The hyperfine ground state of a copper complex with 15 nuclei

A spin 1/2, S₁, has H = Σ A S₁·I (model values, MHz) with 4 × ³⁵Cl (I = 3/2, A = 50), 1 × ³⁵Cl (I = 3/2, A = 4), 1 × ¹⁴N (I = 1, A = −10), 8 × ¹H (I = 1/2, A = −24) and 1 × ⁶³Cu (I = 3/2, A = −60). Bound the lowest energy E₀.

Bounds are rounded outwards (lower ones down, upper ones up), term by term in the sums for δ. Errors come from the printed bounds.

E₀ is at least the sum of the minima of H's parts, and for spins a ≤ b a dot product lies between −a(b+1) and ab. Nucleus by nucleus, E₀ ≥ −4×50×(1/2)×(3/2 + 1) − 4×(1/2)×(3/2 + 1) − 10×(1/2)×1 − 8×24×(1/2)×(1/2) − 60×(1/2)×(3/2) = −353.

Call the groups' total spins S₂ to S₆. A star of bonds has no sign problem, so by Perron–Frobenius the ground state has each at its largest size, K = 4×3/2 = 6 for S₂, 3/2 for S₃, 1 for S₄, 8×1/2 = 4 for S₅ and 3/2 for S₆. Lieb–Mattis gives its total spin, S = |6 + 3/2 − 1 − 4 − 3/2 − 1/2| = 1/2. The collinear state gives E₀ ≤ −(1/2)×(50×6 + 4×3/2 + 10×1 + 24×4 + 60×3/2) = −251, and group by group E₀ ≥ −50×(1/2)×(6 + 1) − 4×(1/2)×(3/2 + 1) − 10×(1/2)×1 − 24×(1/2)×4 − 60×(1/2)×(3/2) = −278.

Slice the couplings into nested layers, each with one coupling to a sum of spins S(…):
  46 S₁·S₂ ≥ −46×(1/2)×(6 + 1) = −161
  4 S₁·S(2,3) ≥ −4×(1/2)×(15/2 + 1) = −17
  −10 S₁·S₄ ≥ −10×(1/2)×1 = −5
  −24 S₁·S₅ ≥ −24×(1/2)×4 = −48
  −60 S₁·S₆ ≥ −60×(1/2)×(3/2) = −45
So E₀ ≥ −276.

The negative couplings give at least −98, and the positive ones can be treated better. For spin 1/2 and A > 0 the ground state has every group up and the central spin down, mixed with single flip-flops. Its energy is −ΣAK/2 − δ, where the secular equation reads δ = Σ A²K/(2ΣAK + 2δ − A). Here 2ΣAK = 612 and A²K = 50²×6 = 15000, 4²×3/2 = 24. The right side falls with δ, so upper and lower bounds alternate, starting from half the largest A:
  δ ≤ 25 gives δ ≥ 15000/612 + 24/658 ≥ 24.5 + 0.03 = 24.53
  δ ≥ 24.53 gives δ ≤ 15000/611.06 + 24/657.06 ≤ 24.55 + 0.04 = 24.59
So E₀ ≥ −98 − (612/4 + 24.59) = −275.59.

From above, couple spins of sizes a and b to c (a ⊗ b → c), step by step. In a coupled state Sᵢ acts as gᵢS(X) (projection theorem), with g = 1 at first. Joining X to Y adds the energy G times the product S(X)·S(Y), where G = Σ A gᵢgⱼ over the bonds between them:
  Align S(1,6) to 2: g = 1/4 for spin 1/2 and 3/4 for spin 3/2, inner bonds −60×0.75 = −45.
  Align S(4,5) to 5: g = 1/5 for spin 1 and 4/5 for spin 4.
  S(1,6) with S₂, 2 ⊗ 6 → 4: product (20 − 6 − 42)/2 = −14, G = 50×(1/4) = 12.5, energy −175; g scales by (6 − 14)/20 = −2/5 and 7/5.
  S(1,2,6) with S(4,5), 4 ⊗ 5 → 1: product (2 − 20 − 30)/2 = −24, G = −10×(−1/10)×(1/5) − 24×(−1/10)×(4/5) = 2.12, energy −50.88; g scales by (20 − 24)/2 = −2 and 3.
  S(1,2,4,5,6) with S₃, 1 ⊗ 3/2 → 1/2: product (0.75 − 2 − 3.75)/2 = −2.5, G = 4×(1/5) = 0.8, energy −2.
So E₀ ≤ −45 − 175 − 50.88 − 2 = −272.88, with S = 1/2.

Diagonalizing 838 states certifies −274.40 ≤ E₀ ≤ −274.39 MHz. Measured from the upper end, and relative to the 23.39 that it gains below the collinear state, the errors are 336% for nuclei, 15% for groups, 6.9% for layers, 5.1% for δ and 6.5% for the coupled state. At total Sᶻ = 1/2, ⟨Sᶻ⟩ ≈ −0.136 for S₁, 1.780 for S₂, 0.765 for S₃, −0.311 for S₄, −1.176 for S₅ and −0.423 for S₆, which add up to it apart from rounding.